Boundary terms in a cluster bound for the Kondo–Heisenberg model on the chain at n = 1

Spin-½ electrons move on an infinite one-dimensional lattice. Each site i also has a localized spin ½, labelled i′. The bonds are j–(j+1). Each site has two bonds.

  H = Σ_bonds [−t T_ij + J′ S_i′·S_j′] + Σ_sites J_K S_i·S_i′,

with T_ij = Σ_σ (c†_iσ c_jσ + h.c.) and S_i the spin at i. Here t = 1, J′ = 0.2 and J_K = 4. There is n = 1 electron per site, and e is the ground-state energy per site.

Take 4 consecutive sites, numbered 1 to 4. Which equalities between the means of equivalent operators raise its lower bound on e most, starting from equal weights?

Bounds are rounded outwards (lower ones down, upper ones up). Gaps and percentages come from the printed numbers.

Averaging a ground state over the lattice's symmetries keeps its energy and gives equivalent terms equal means. So if a cluster operator h has the same total coefficient, for each type of term, as one cell of H, then e = ⟨h⟩, which is at least the lowest level λ of h over all sectors of particle number and Sᶻ. Particle–hole symmetry makes a chemical potential unnecessary. A cluster's means refer to the lowest state of h, or to a mixture if there are several. The cluster has the bonds 12 23 34. Equal weights give
  h = −(1/3)(T_12 + T_23 + T_34) + (S_1·S_1′ + S_2·S_2′ + S_3·S_3′ + S_4·S_4′) + (1/15)(S_1′·S_2′ + S_2′·S_3′ + S_3′·S_4′),
and e ≥ −3.25221. The largest sector has 346 states. Some of the means that should agree are (uncertified)
  S_1·S_1′ −0.701, S_2·S_2′ −0.656.

Upper bounds come from trial states. Uncorrelated sites, filled at random so as to minimize just the on-site terms, have energy −3. A Fermi sea among frozen local spins (hardly any net spin) gives e ≤ −1.72760. Matrix-product states of bond dimension 16 and 40 give e ≤ −3.18234 and −3.18235. A gap is the distance from a lower bound to −3.18235, relative to the energy −3 + 3.18235 = 0.18235 gained over the uncorrelated sites.

If operators F and G are equivalent in the lattice, a multiple of F − G may be added to h, and the best one forces ⟨F⟩ = ⟨G⟩. Below, operators are averaged over the permutations generated by (1 4)(2 3). We write q_i = n_i − 1, Y_ij = Σ_σ (c†_iσ c_jσ + h.c.)(n_i,−σ − n_j,−σ)² and S_ij = ½ c†_i σ c_j + h.c. (σ being the Pauli matrices). For the five types of operator whose means disagree most, among simple ones on up to three orbitals, imposing just the most violated relation gives
  q_2² − q_1², with mean 0.049: e ≥ −3.21457;
  S_2·S_2′ − S_1·S_1′, with mean 0.045: e ≥ −3.21059;
  q_1² S_2·S_2′ − q_2² S_1·S_1′, with mean 0.040: e ≥ −3.21249;
  q_1² S_3·S_3′ − q_2² S_4·S_4′, with mean 0.037: e ≥ −3.21395;
  Y_12 − Y_23, with mean 0.034: e ≥ −3.25202.
Each step below makes such trials and keeps the best, reoptimizing all coefficients.
step | F | G | ⟨F⟩, ⟨G⟩ before | both after | lower bound | its rise as a share of the starting gap
1 | S_2·S_2′ | S_1·S_1′ | −0.656, −0.701 | −0.689 | −3.21059 | 60%
2 | T_12 | T_23 | 0.535, 0.241 | 0.379 | −3.18471 | 37%
3 | S_1·S_2′ | S_2·S_3′ | 0.044, 0.037 | 0.040 | −3.18455 | 0.2%
4 | Y_12 | Y_23 | 0.363, 0.359 | 0.360 | −3.18449 | 0.1%
5 | S_1′·S_13 | S_2′·S_24 | 0.005, −0.003 | 0.0004 | −3.18444 | 0.1%

Steps 3, 4 and 5 bring in operators that h did not contain. Rounded to three decimals, the final certificate adds to h
  1.973(S_2·S_2′ − S_1·S_1′) + 0.099(T_12 − T_23) + 0.043(S_1·S_2′ − S_2·S_3′) + 0.067(Y_12 − Y_23) + 0.013(S_1′·S_13 − S_2′·S_24).
With 0, 1, 2, … electrons the lowest levels are about −0.11, −1.84, −3.176, −3.181, −3.184, −3.181, −3.176, −1.84, −0.11. The proved minimum gives e ≥ −3.18444.

Optimizing the weights of H's terms imposes 3 relations and gives −3.18459. Whole families (on any orbitals, primed or not), with P_ij = c†_i↑ c†_i↓ c_j↓ c_j↑ + h.c. and X_ij = Σ_σ (c†_iσ c_jσ + h.c.)(n_i,−σ − ½), add to that:
family | more relations | lower bound | share of that gap closed
+ q_k² S_i·S_j | 14 | −3.18437 | 10%
+ S_i·S_j | 4 | −3.18445 | 6.3%
+ Y_ij | 1 | −3.18452 | 3.1%
+ q_i² | 1 | −3.18454 | 2.2%
+ P_ij | 1 | −3.18456 | 1.3%
+ q_k² T_ij | 1 | −3.18456 | 1.3%
+ q_i q_j | 1 | −3.18457 | 0.9%
+ the families on up to two orbitals together | 10 | −3.18438 | 9.4%
+ the families on up to three orbitals together | 26 | −3.18437 | 10%
The single families' largest mismatches at the optimized weights are q_1² S_2·S_2′ −0.015 against q_2² S_1·S_1′ −0.022; S_1′·S_3 −0.010 against S_1·S_3′ −0.013; Y_12 0.364 against Y_23 0.359; q_2² 0.061 against q_1² 0.053; P_12 0.031 against P_23 0.030; q_2² T_34 0.025 against q_1² T_23 0.022; q_2 q_3 −0.030 against q_1 q_2 −0.031.
The families q_i² q_j², X_ij and S_k·S_ij, with three relations in all, gain next to nothing alone and have no row. The last row took 0.2 s from a warm start, and the five chosen relations reach 99.9% of its gain over their starting point.

Result: −3.18437 ≤ e ≤ −3.18235, a gap of 1.1%. The lower bound comes from adding the family q_k² S_i·S_j, by a separate certificate that is not shown.